One qubit and three modes with rotating-wave and transverse coupling

With Pauli matrices X, Y, Z and untruncated oscillators a, b and c, in units of a's quantum,
H = 1.5Z + a†a + 2b†b + 1.5c†c + [(0.6X − 0.6iY)a† + h.c.] + 0.4X(b + b†) + X(c + c†).
Bound the ground energy E from below, by sums of squares and by constraints on the ground state's moments.

Bounds are rounded outwards (lower ones down, upper ones up). Gaps and percentages come from the printed numbers, unless stated otherwise.

H is real and commutes with Z(−1)^(a†a + b†b + c†c). A Ritz state with up to 10 quanta gives E ≤ −1.8397698, which is S ≈ 0.340 below the uncoupled level at −1.500. Dropping the squares A†A with A = 0.6X − 0.6iY + a, 2A†A with A = 0.2X + b and 1.5A†A with A = (2/3)X + c leaves −22/15 + 0.78Z, so E ≥ −2.2467, a gap of 1.2 S.

Any other squares A†A may be dropped too, if what remains acts on the qubit alone. Letting A combine a, a†, b, b†, c, c† and qubit operators of the same symmetry gives −1.8861, closing 89% of that gap. Further terms in A, the best pair first, with the runners-up in brackets:
Zc and Zc†: −1.8519, 97% closed (in their place, the pair with Za would reach about −1.8714 and that with Zb −1.8790).
Za and Za†: −1.8488, 98% closed (in their place, the pair with Zb would reach about −1.8500).
Zb and Zb†: −1.8475, 98% closed.

Pruned and rounded, such a certificate is H = R + Σ Qᵢⱼvᵢ†vⱼ, with Q positive semidefinite and given by its lower triangle:
v = (X, iY, a, a†, b, b†, c, Zc, Zc†),
Q = [0.729; −0.75, 0.995; 0.61, −0.534, 0.971; −0.01, 0.066, 0, 0.029; 0.313, −0.086, −0.006, −0.06, 1.986; 0.087, −0.086, 0.06, 0.006, 0, 0.014; 0, 0, 0, 0, 0, 0, 0.001; −0.244, 0.763, 0.018, 0.173, 0.038, −0.003, 0, 1.393; −0.244, 0.237, −0.173, −0.018, 0.003, −0.038, 0, 0, 0.106].
Expanding reproduces H's terms with oscillators, for example:
Xa: 0.61 − 0.01 = 0.6
iYa: 0.534 + 0.066 = 0.6
Xb: 0.313 + 0.087 = 0.4
Xc: 0.763 + 0.237 = 1
a†a: 0.971 + 0.029 = 1
b†b: 1.986 + 0.014 = 2
c†c: 0.001 + 1.393 + 0.106 = 1.5
iYb: 0.086 − 0.086 = 0
iYc: 0.244 − 0.244 = 0
ab: 0.06 − 0.06 = 0
What remains is R = −1.873, so E ≥ −1.873. This short version closes 92% of the first gap.

Allowing every A that is linear in the oscillators is the same as minimizing ⟨H⟩ over moments of degree 2 with all ⟨A†A⟩ ≥ 0, and gives −1.8475. An eigenstate also has ⟨[H, O]⟩ = 0, which that optimum violates. Of the most violated cases, these four gain most, with shares from unrounded bounds:
[H, Xc] = −1 − 1.5Xc + 3iYc + 1.2(Zac − Za†c) has the mean 0.027. Imposed alone, it closes 2.8% of what is left.
[H, iYc] = −Z + 3Xc − 1.5iYc − 1.2(Zac + Za†c) − 0.8(Zbc + Zb†c) − 2(Zc² + Zc†c) has the mean 0.026. Imposed alone, it closes under 1% of what is left.
[H, Xa] = −0.6 − 0.6Z − Xa + 3iYa + 1.2(Za² − Za†a) has the mean 0.012. Imposed alone, it closes under 1% of what is left.
[H, iYa] = −0.6 − 0.6Z + 3Xa − iYa − 1.2(Za² + Za†a) − 0.8(Zab + Zb†a) − 2(Zac + Zc†a) has the mean 0.018. Imposed alone, it closes under 1% of what is left.
A ground state has ⟨O†[H, O]⟩ ≥ 0 as well, since O cannot lower its energy. The cases that limit the fourth moments are
O = a²: ⟨1.2Xa†²a − 1.2iYa†²a + 2a†²a²⟩ ≤ 0.
O = ab: ⟨0.4Xa†b†a + 0.6Xa†b†b − 0.6iYa†b†b + 3a†b†ab⟩ ≤ 0.
O = ac: ⟨Xa†c†a + 0.6Xa†c†c − 0.6iYa†c†c + 2.5a†c†ac⟩ ≤ 0.
O = b²: ⟨0.8Xb†²b + 4b†²b²⟩ ≤ 0.
O = bc: ⟨Xb†c†b + 0.4Xb†c†c + 3.5b†c†bc⟩ ≤ 0.
O = c²: ⟨2Xc†²c + 3c†²c²⟩ ≤ 0.

In the table O runs over the products whose commutator fits the degree, and ⟨Oᵢ†[H, Oⱼ]⟩ is a positive matrix.
constraints | moments | lower bound | gap/S | time
degree 2: squares | 31 | −1.8475 | 0.023 | 10 ms
and [H, O] | 31 | −1.8431 | 0.0098 | 10 ms
and O†[H, O] | 31 | −1.8431 | 0.0098 | 30 ms
degree 4: squares alone | 219 | −1.8475 | 0.023 | 0.1 s
and O†[H, O] for O = a², ab, ac, b², bc, c² | 219 | −1.83994 | 5.0e-4 | 0.1 s
and [H, O] | 219 | −1.839830 | 1.8e-4 | 0.2 s
and O†[H, O] | 219 | −1.8397734* | 1.1e-5 | 0.4 s
*Proved, but the solver was too inaccurate to tell whether these constraints give more.
Squares of degree 4 alone gain nothing, as their quartic terms cannot cancel. The solver's residuals are bounded with the ground state's ‖aᵏψ‖ ≤ 1.2ᵏ, ‖bᵏψ‖ ≤ 0.2ᵏ and ‖cᵏψ‖ ≤ (2/3)ᵏ, which follow from taking those powers for O. Maximizing ⟨H⟩ under the last row's constraints gives E ≤ −1.839703 with no trial state.

With ⟨H⟩ held below the Ritz bound, the sixth row encloses these moments of the equal mixture of ground states:
moment | first row's optimum (uncertified) | proved
⟨Z⟩ | −0.805 | [−0.8142, −0.8138]
⟨Xa⟩ | −0.139 | [−0.1238, −0.1234]
⟨iYa⟩ | 0.015 | [0.0115, 0.0117]
⟨Xb⟩ | −0.121 | [−0.1154, −0.1152]
⟨Xc⟩ | −0.372 | [−0.3515, −0.3511]
⟨a²⟩ | 0.093 | [0.0810, 0.0812]
⟨a†a⟩ | 0.048 | [0.0413, 0.0416]
⟨b†b⟩ | 0.018 | [0.0161, 0.0162]
⟨c†c⟩ | 0.177 | [0.1577, 0.1580]